At which order in the interaction does each density-matrix bound fail? Cyclic CH₃NS, (6e, 6o)

The model geometry is C1, with these bond lengths in Å: C–N 1.43; C–S 1.79; N–S 1.80; C–H1 1.09; C–H2 1.09; N–H3 1.02. Angles: H1–C–N 115°, H2–C–N 119°, H3–N–C 110°. Dihedrals: S–C–N–H3 −101°, H1–C–N–S −109°, H2–C–N–S 108°. H is the Coulomb Hamiltonian of 6 electrons in the 6 active orbitals of a singlet CASSCF/cc-pVDZ solution, with 13 inner orbitals kept full. The orbitals listed are the canonical Hartree–Fock orbitals of this H. This finite model is defined by its integrals in double precision, and its lower bounds say nothing about the continuum.

Orbitals (main atomic weights):
1: σ(C–H1, N–H3); N 2p 36%, H3 1s 21%, C 2p 15%
2: σ(C–H1, N–H3); H1 1s 27%, C 2p 24%, N 2p 20%
3: σ(C–S); S 3p 52%, C 2p 41%
4: σ*(C–S); C 2p 39%, S 3p 38%
5: σ*(C–H1); H1 1s 45%, C 2p 21%
6: σ*(N–H3); H3 1s 45%, N 2p 23%

The determinant Φ with occupations |222000⟩ lies at −491.5341 hartree. E is H's lowest singlet eigenvalue, in millihartree (mEh) from there, and −E will be called the correlation energy. Now let F be Φ's Fock operator and H(λ) = F + λ(H − F), with integrals again in double precision. E(λ) is its lowest singlet eigenvalue minus ⟨Φ|H(λ)|Φ⟩. How do the lower bounds on E(λ)/λ² depend on λ?

Energy bounds are rounded outwards (lower ones down, upper ones up). The gaps and percentages that follow come from the printed numbers, and are rounded up where marked ≤.

⟨H⟩ is linear in the one- and two-electron density matrices (the moments), so its minimum under conditions that every state obeys is a lower bound, here certified in interval arithmetic. The minimizing moments are called the optimum. With annihilators a, occupations n = a†a and their total N, ⟨B†B⟩ ≥ 0 for any linear combination B of monomials aa (D), a†a† (Q) or a†a (G). For aaa (T1) or a†aa (T2), the three-electron terms cancel in ⟨B†B + BB†⟩ ≥ 0. The moments are spin-invariant, and obey the sum rules ⟨X(N − 6)⟩ = ⟨XS_z⟩ = 0 for X = 1 or a†a.

The orbital energies are −784, −656, −496, 323, 686, 737 mEh. As λ → 0, E/λ² tends to the MP2 energy. In it, moving electrons i,j → a,b gives −c(x² + y² − xy)/Δ, with the repulsion integrals x = (i,a|j,b) and y = (i,b|j,a), the rise Δ in orbital energies, and c = 1, 2 or 4 orderings of the indices. The largest terms are:
3,3 → 4,4: (3,4|3,4) = 123, so −123²/1638 = −9.2
1,2 → 5,6: (1,5|2,6) = 66 and (1,6|2,5) = 58, so −4×(66² + 58² − 66×58)/2863 = −5.4
1,1 → 6,6: (1,6|1,6) = 106, so −106²/3042 = −3.7
2,2 → 5,5: (2,5|2,5) = 91, so −91²/2684 = −3.1
1,2 → 6,6: (1,6|2,6) = −62, so −2×62²/2914 = −2.6
2,2 → 6,6: (2,6|2,6) = 80, so −80²/2786 = −2.3
1,1 → 5,5: (1,5|1,5) = 65, so −65²/2940 = −1.4
From unrounded integrals, all terms add up to −38.81 (uncertified).

Bounds on E/λ², from above by the numerically exact full-CI state Ψ, with each gap as a share of that correlation energy. Pauli caps each spin orbital at one electron, and – was not solved.
λ | weight of Φ | upper | D+Pauli | DQ | DG | DQG | DQG+T1 | DQG+T1+T2
1/32 | 0.99998 | −39.1986 | −33975 (86574%) | −114.2 (191%) | −40.343 (2.9%) | −39.778 (1.5%) | −39.2203 (0.055%) | –
1/16 | 0.99993 | −39.5911 | −17104 (43102%) | −113.7 (187%) | −40.751 (2.9%) | −40.181 (1.5%) | −39.6134 (0.056%) | –
1/8 | 0.9997 | −40.4013 | −8670 (21360%) | −112.9 (179%) | −41.594 (3.0%) | −41.015 (1.5%) | −40.4252 (0.059%) | −40.4014 (≤ 0.00025%)
1/4 | 0.9988 | −42.1294 | −4454 (10472%) | −112.6 (167%) | −43.398 (3.0%) | −42.799 (1.6%) | −42.1598 (0.072%) | −42.1298 (0.00095%)
1/2 | 0.9940 | −46.0927 | −2350 (4998%) | −115.1 (150%) | −47.555 (3.2%) | −46.911 (1.8%) | −46.1533 (0.13%) | −46.0947 (0.0043%)
1 | 0.963 | −56.9249 | −1311 (2203%) | −123.7 (117%) | −59.04 (3.7%) | −58.258 (2.3%) | −57.1146 (0.33%) | −56.9448 (0.035%)
2 | 0.564 | −106.9333 | −971 (808%) | −607 (468%) | −112.38 (5.1%) | −110.13 (3.0%) | −107.488 (0.52%) | −107.1198 (0.17%)
−1/2 | 0.9968 | −33.5732 | −2571 (7558%) | −128.9 (284%) | −34.543 (2.9%) | −34.067 (1.5%) | −33.6108 (0.11%) | −33.5735 (0.00089%)
−1 | 0.990 | −29.6098 | −1447 (4787%) | −150.8 (409%) | −30.497 (3.0%) | −30.091 (1.6%) | −29.6857 (0.26%) | −29.6108 (0.0034%)
seconds at λ = 1 | – | – | 0.05 | 0.05 | 0.09 | 0.1 | 0.2 | 1.3

If a gap in E goes as λᵖ, then doubling λ multiplies the gap in E/λ² by 2ᵖ⁻².
conditions | λ | p
D+Pauli | 1/32 to 1/16 | 2 + log₂(17064.4089/33935.8014) = 1.0
DQ | 1/32 to 1/16 | 2 + log₂(74.1089/75.0014) = 2.0
DG | 1/32 to 1/16 | 2 + log₂(1.1599/1.1444) = 2.0
DQG | 1/32 to 1/16 | 2 + log₂(0.5899/0.5794) = 2.0
DQG+T1 | 1/32 to 1/16 | 2 + log₂(0.0223/0.0217) = 2.0
DQG+T1+T2 | 1/2 to 1 | 2 + log₂(0.0199/0.0020) = 5.3
To judge by these couplings: D+Pauli fails already at first order; DQ, DG, DQG and DQG+T1 get the second-order (MP2) term wrong; DQG+T1+T2 has an error that falls much faster than λ².

An eigenvalue is the least value of a condition's mean square over B with coefficients of norm 1. These are uncertified, like the moments below (– if above −10⁻⁵).
λ | 1/8 | 1/4 | 1/2 | 1 | 2 | −1/2 | −1
G at the DQ optimum | −0.0042 | −0.019 | −0.078 | −0.31 | −2.0 | −0.062 | −0.27
T1 at the DQG optimum | −0.00002 | −0.00008 | −0.00035 | −0.0022 | −0.030 | −0.00034 | −0.0010
T2 at the DQG optimum | −0.00003 | −0.00013 | −0.00058 | −0.0036 | −0.046 | −0.00052 | −0.0015

At λ = 1/4, the DQ optimum violates G, for example on orbitals 1, 2 [σ(C–H1, N–H3)]. Take B₁ = a†₂↑a₁↓ and B₂ = a†₁↑a₂↓.
rounded mean of | Ψ | DQ
B₁†B₁ = n₁↓(1−n₂↑) = n₁↓ − n₁↓n₂↑ | 0.0002 | −0.0002
B₂†B₂ = (1−n₁↑)n₂↓ = n₂↓ − n₁↑n₂↓ | 0.0002 | −0.0002
B₁†B₂ = a†₁↓a₂↑a†₁↑a₂↓ = −a†₁↑a†₁↓a₂↓a₂↑ | −0.0001 | −0.0008
The last column's −0.0002 for B₁ is already impossible, and the cross term makes it worse. For B = B₁ + B₂, ⟨B†B⟩ = −0.0002 − 0.0002 − 2×0.0008 = −0.0020, against 0.0002 in Ψ.

At λ = 1/4, the DQG optimum violates T1, for example on orbitals 3 [σ(C–S)], 4 [σ*(C–S)] and 5 [σ*(C–H1)]. Take B₁ = a₄↓a₄↑a₃↑ and B₂ = a₅↓a₄↑a₃↑ (braces are anticommutators).
rounded mean of | Ψ | DQG
{B₁†, B₁} = n₃↑n₄↑n₄↓ + (1−n₃↑)(1−n₄↑)(1−n₄↓) = 1 − n₃↑ − n₄↑ − n₄↓ + n₃↑n₄↑ + n₃↑n₄↓ + n₄↑n₄↓ | 0.000089 | 0.000082
{B₂†, B₂} = n₃↑n₄↑n₅↓ + (1−n₃↑)(1−n₄↑)(1−n₅↓) | 0.000025 | 0.000004
{B₁†, B₂} = [n₃↑n₄↑ − (1−n₃↑)(1−n₄↑)]a†₄↓a₅↓ = −(1 − n₃↑ − n₄↑)a†₄↓a₅↓ | −0.000021 | −0.000040
In the last column the cross term's size exceeds the Cauchy–Schwarz limit √(0.000082×0.000004) = 0.000018. For B = B₁ + 2B₂, ⟨B†B + BB†⟩ = 0.000082 + 4×0.000004 − 4×0.000040 = −0.000062, against 0.000105 in Ψ.

At λ = 1/4, the DQG optimum violates T2, for example on orbitals 2 [σ(C–H1, N–H3)], 3 [σ(C–S)], 4 [σ*(C–S)] and 5 [σ*(C–H1)]. Take B₁ = a†₂↓a₅↑a₃↑, B₂ = a†₄↓a₅↑a₄↑ and B₃ = a†₂↓a₄↑a₃↑.
rounded mean of | Ψ | DQG
{B₁†, B₁} = (1−n₂↓)n₃↑n₅↑ + n₂↓(1−n₃↑)(1−n₅↑) = n₂↓ − n₂↓n₃↑ − n₂↓n₅↑ + n₃↑n₅↑ | 0.000616 | 0.000568
{B₂†, B₂} = n₄↑(1−n₄↓)n₅↑ + (1−n₄↑)n₄↓(1−n₅↑) | 0.000055 | 0.000048
{B₃†, B₃} = (1−n₂↓)n₃↑n₄↑ + n₂↓(1−n₃↑)(1−n₄↑) | 0.000047 | 0.000030
{B₁†, B₂} = [n₅↑ + (1−n₅↑)]a†₃↑a†₄↓a₄↑a₂↓ = a†₃↑a†₄↓a₄↑a₂↓ | 0.000023 | 0.000020
{B₁†, B₃} = [(1−n₂↓)n₃↑ − n₂↓(1−n₃↑)]a†₅↑a₄↑ = −(n₂↓ − n₃↑)a†₅↑a₄↑ | −0.000114 | −0.000135
{B₂†, B₃} = −[n₄↑ + (1−n₄↑)]a†₂↓a†₅↑a₄↓a₃↑ = −a†₂↓a†₅↑a₄↓a₃↑ | −0.000025 | −0.000045
For B = B₁ + 2B₂ + 3B₃, the last column gives ⟨B†B + BB†⟩ = 0.000568 + 4×0.000048 + 9×0.000030 + 4×0.000020 − 6×0.000135 − 12×0.000045 = −0.000240, against 0.000367 in Ψ.

At λ = 2, the DQ optimum violates G, for example on orbitals 1 [σ(C–H1, N–H3)], 4 [σ*(C–S)] and 6 [σ*(N–H3)]. Take B₁ = a†₆↑a₄↓ and B₂ = a†₁↑a₄↓.
rounded mean of | Ψ | DQ
B₁†B₁ = n₄↓(1−n₆↑) = n₄↓ − n₄↓n₆↑ | 0.218 | −0.123
B₂†B₂ = (1−n₁↑)n₄↓ = n₄↓ − n₁↑n₄↓ | 0.038 | −0.157
B₁†B₂ = −n₄↓a†₁↑a₆↑ | 0.000 | 0.629
The last column's −0.157 for B₂ is already impossible, and the cross term makes it worse. For B = B₁ − B₂, ⟨B†B⟩ = −0.123 − 0.157 − 2×0.629 = −1.538, against 0.256 in Ψ.

At λ = −1, the DG optimum violates Q, for example on orbitals 1, 2 [σ(C–H1, N–H3)], 3 [σ(C–S)] and 4 [σ*(C–S)]. Take B₁ = a†₄↑a†₄↓, B₂ = a†₃↑a†₃↓ and B₃ = a†₁↑a†₂↓.
rounded mean of | Ψ | DG
B₁†B₁ = (1−n₄↑)(1−n₄↓) = 1 − n₄↑ − n₄↓ + n₄↑n₄↓ | 0.9947 | 0.9947
B₂†B₂ = (1−n₃↑)(1−n₃↓) = 1 − n₃↑ − n₃↓ + n₃↑n₃↓ | 0.0033 | 0.0032
B₃†B₃ = (1−n₁↑)(1−n₂↓) = 1 − n₁↑ − n₂↓ + n₁↑n₂↓ | 0.0010 | 0.0010
B₁†B₂ = a₄↓a₄↑a†₃↑a†₃↓ = a†₃↑a†₃↓a₄↓a₄↑ | 0.0554 | 0.0570
B₁†B₃ = a₄↓a₄↑a†₁↑a†₂↓ = a†₁↑a†₂↓a₄↓a₄↑ | 0.0062 | 0.0104
B₂†B₃ = a₃↓a₃↑a†₁↑a†₂↓ = a†₁↑a†₂↓a₃↓a₃↑ | 0.0004 | −0.0006
For B = B₁ − 12B₂ − 8B₃, the last column gives ⟨B†B⟩ = 0.9947 + 144×0.0032 + 64×0.0010 − 24×0.0570 − 16×0.0104 − 192×0.0006 = −0.1301, against 0.1819 in Ψ.

The DQ gap is 32 times the DG gap with repulsion (λ = 1), and 137 times it with attraction (λ = −1).